Lowest level of a quantum-well structure with 500 meV barriers

In this cross-section the outer rectangles reach to infinity. The inner columns are 3, 6 and 8 nm wide, and the inner rows, from the top, 8, 6 and 3 nm high.

  1    2   [3]   4    5
  6   [7]  [8]  [9] [10]
[11] [12] [13] [14]  15
 16   17  [18] [19] [20]
 21  [22] [23]  24   25

Brackets mark the well material, with V = 0 and effective mass m = 0.04. Elsewhere V = 500 meV and m = 0.08. Bound the lowest level E of −∇·c∇ + V in the plane, where c = (38.1/m) meV·nm², and its binding energy below the continuum of the quantum wells. Where is the coarse lower bound's slack?

Bounds, including those on the binding energy, are rounded outwards (lower ones down, upper ones up). Gaps and binding energies come from the printed bounds.

In meV and nm, c = 952.5 in the well and 476.3 outside. Motion along any one column or row costs at least that line's one-dimensional lowest level ε.

line | well widths | ε ≥
column 1, 6, 11, 16, 21 | 6 nm | 97.8
column 2, 7, 12, 17, 22 | 14 nm and unbounded | 0
column 3, 8, 13, 18, 23 | unbounded | 0
column 4, 9, 14, 19, 24 | 17 nm | 21.5
column 5, 10, 15, 20, 25 | 8 nm and 3 nm | 67.1
row 1, 2, 3, 4, 5 | 6 nm | 97.8
row 6, 7, 8, 9, 10 | unbounded | 0
row 11, 12, 13, 14, 15 | unbounded | 0
row 16, 17, 18, 19, 20 | unbounded | 0
row 21, 22, 23, 24, 25 | 9 nm | 57

The outermost lines put the continuum's edge between 57.037 and 57.038. With ε as the potential along the other axis, and the smaller c throughout, the adiabatic bound is E ≥ 17.1 by columns and 9.5 by rows. Hard walls around a 14×17 nm rectangle give E ≤ 952.5×485π²/56644 ≤ 80.5, too high to show binding.

Hersch's method gives each shared border its own number p, and adds p∫ψ² over that border to the energy on one side and −p∫ψ² on the other, which changes nothing in total. Each rectangle then separates into intervals with these Robin coefficients at their ends (c∂ψ/∂n + pψ = 0), and E is at least the lowest rectangle's level. The table gives each interval's two coefficients and its ground state, with rounded constants and coordinates measured within the rectangle, and adds up the exact levels, each rounded down.

rectangle | x ends: ground state | y ends: ground state | level ≥
1 | (open, −455): exp(0.955x) | (−120, open): exp(−0.252y) | 500 − 434.7 − 30.3 = 35.0
2 | (455, −385): sinh(0.807x + 1.2) | (−270, open): exp(−0.567y) | 500 − 310.5 − 153.1 = 36.4
3 | (385, 230): cos(0.280x − 0.97) | (−195, open): exp(−0.205y) | 74.4 − 40.0 = 34.4
4 | (−230, 0): cosh(0.483(8−x)) | (−410, open): exp(−0.861y) | 500 − 111.3 − 353.0 = 35.7
5 | (0, open): 1 | (−470, open): exp(−0.987y) | 500 − 463.9 = 36.1
6 | (open, −420): exp(0.882x) | (−210, 120): cosh(0.441(8−y) + 0.65) | 500 − 370.4 − 92.7 = 36.9
7 | (420, −140): sin(0.160x + 0.35) | (−40, 270): sin(0.104(8−y) + 0.35) | 24.3 + 10.3 = 34.6
8 | (140, 15): cos(0.148x − 0.78) | (−10, 195): sin(0.119(8−y) + 0.53) | 20.8 + 13.5 = 34.3
9 | (−15, 145): cos(0.103x + 0.15) | (10, 410): sin(0.160(8−y) + 0.36) | 10.1 + 24.3 = 34.4
10 | (−145, open): exp(−0.152x) | (270, 470): sin(0.246(8−y) + 0.46) | −22.1 + 57.4 = 35.3
11 | (open, −200): exp(0.210x) | (465, 210): sin(0.284y + 0.53) | −42.0 + 76.8 = 34.8
12 | (200, −130): sinh(0.0623x + 0.31) | (305, 40): sin(0.202y + 0.56) | −3.7 + 38.9 = 35.2
13 | (130, 5): cos(0.137x − 0.78) | (110, 10): cos(0.133y − 0.72) | 17.8 + 16.7 = 34.5
14 | (−5, 380): sin(0.148(8−x) + 0.35) | (125, −10): cos(0.122y − 0.82) | 20.7 + 14.2 = 34.9
15 | (−380, open): exp(−0.798x) | (−220, −270): cosh(0.577y − 1.1) | 500 − 303.3 − 158.6 = 38.1
16 | (open, −50): exp(0.105x) | (5, −465): cosh(0.982y + 0.011) | 500 − 5.3 − 459.0 = 35.7
17 | (50, −340): cosh(0.728x + 0.15) | (10, −305): cosh(0.663y + 0.032) | 500 − 252.2 − 209.6 = 38.2
18 | (340, 60): sin(0.218x + 0.55) | (125, −110): sinh(0.0988y + 0.98) | 45.0 − 9.3 = 35.7
19 | (−60, 375): sin(0.0929(8−x) + 0.23) | (390, −125): sin(0.174y + 0.40) | 8.2 + 28.9 = 37.1
20 | (−375, open): exp(−0.394x) | (470, 220): cos(0.441y − 0.84) | −147.7 + 185.3 = 37.6
21 | (open, −470): exp(0.987x) | (open, −5): exp(0.0105y) | 500 − 463.9 − 0.1 = 36.0
22 | (470, −130): sin(0.194x + 0.38) | (open, −10): exp(0.0105y) | 36.0 − 0.2 = 35.8
23 | (130, 260): cos(0.233x − 0.53) | (open, −125): exp(0.131y) | 51.5 − 16.5 = 35.0
24 | (−260, 5): cosh(0.546(8−x) + 0.019) | (open, −390): exp(0.819y) | 500 − 142.1 − 319.4 = 38.5
25 | (−5, open): exp(−0.0105x) | (open, −470): exp(0.987y) | 500 − 0.1 − 463.9 = 36.0

Hence E ≥ 34.3, set by rectangle 8. Subdividing tightens this. Each row below uses the optimal p on its grid for the lower bound, and Rayleigh–Ritz with piecewise biquadratic functions for the upper one. Those end in exponential tails.

parts per inner side | per open side | numbers p | lower | upper | gap/binding | time
1 | 1 | 40 | 34.88 | 42.48 | 38% | 10 ms
2 | 2 | 180 | 36.21 | 37.19 | 4.9% | 30 ms
4 | 4 | 760 | 36.63 | 36.87 | 1.2% | 90 ms
8 | 8 | 3120 | 36.774 | 36.834 | 0.30% | 0.6 s
16 | 17 | 13284 | 36.815 | 36.831 | 0.079% | 5.6 s

It binds by 20.206 to 20.223 meV (the table divides by the first), where the adiabatic bound allows 40.0 and the certificate 22.8.

With undivided rectangles, the best p makes all 25 levels equal, and their Lagrange multipliers act as probabilities. On the best trial state the 25 inequalities have a total slack of 36.831 − 34.88 ≈ 2.0. The shares, uncertified, are:

rectangle | multiplier | trial probability | slack
9 | 20.1% | 21.0% | 6.1%
8 | 18.5% | 19.8% | 3.2%
13 | 17.3% | 18.3% | 2.2%
14 | 17.5% | 18.0% | 2.6%
18 | 4.0% | 3.6% | 3.9%
12 | 3.4% | 3.4% | 2.0%
7 | 3.2% | 3.3% | 1.9%
19 | 3.1% | 3.0% | 1.6%
10 | 3.6% | 2.8% | 4.8%
23 | 3.3% | 2.0% | 7.8%
3 | 2.1% | 1.6% | 3.8%
11 | 1.5% | 1.2% | 2.7%
22 | 0.8% | 0.4% | 2.9%
4 | 0.3% | 0.3% | 11.9%
15 | 0.3% | 0.3% | 11.5%
24 | 0.2% | 0.3% | 12.2%
6 | 0.2% | 0.2% | 8.6%
17 | 0.2% | 0.2% | 5.6%
2 | 0.1% | 0.1% | 3.0%
20 | 0.1% | 0.1% | 0.6%
the other five together | 0.2% | 0.1% | 1.1%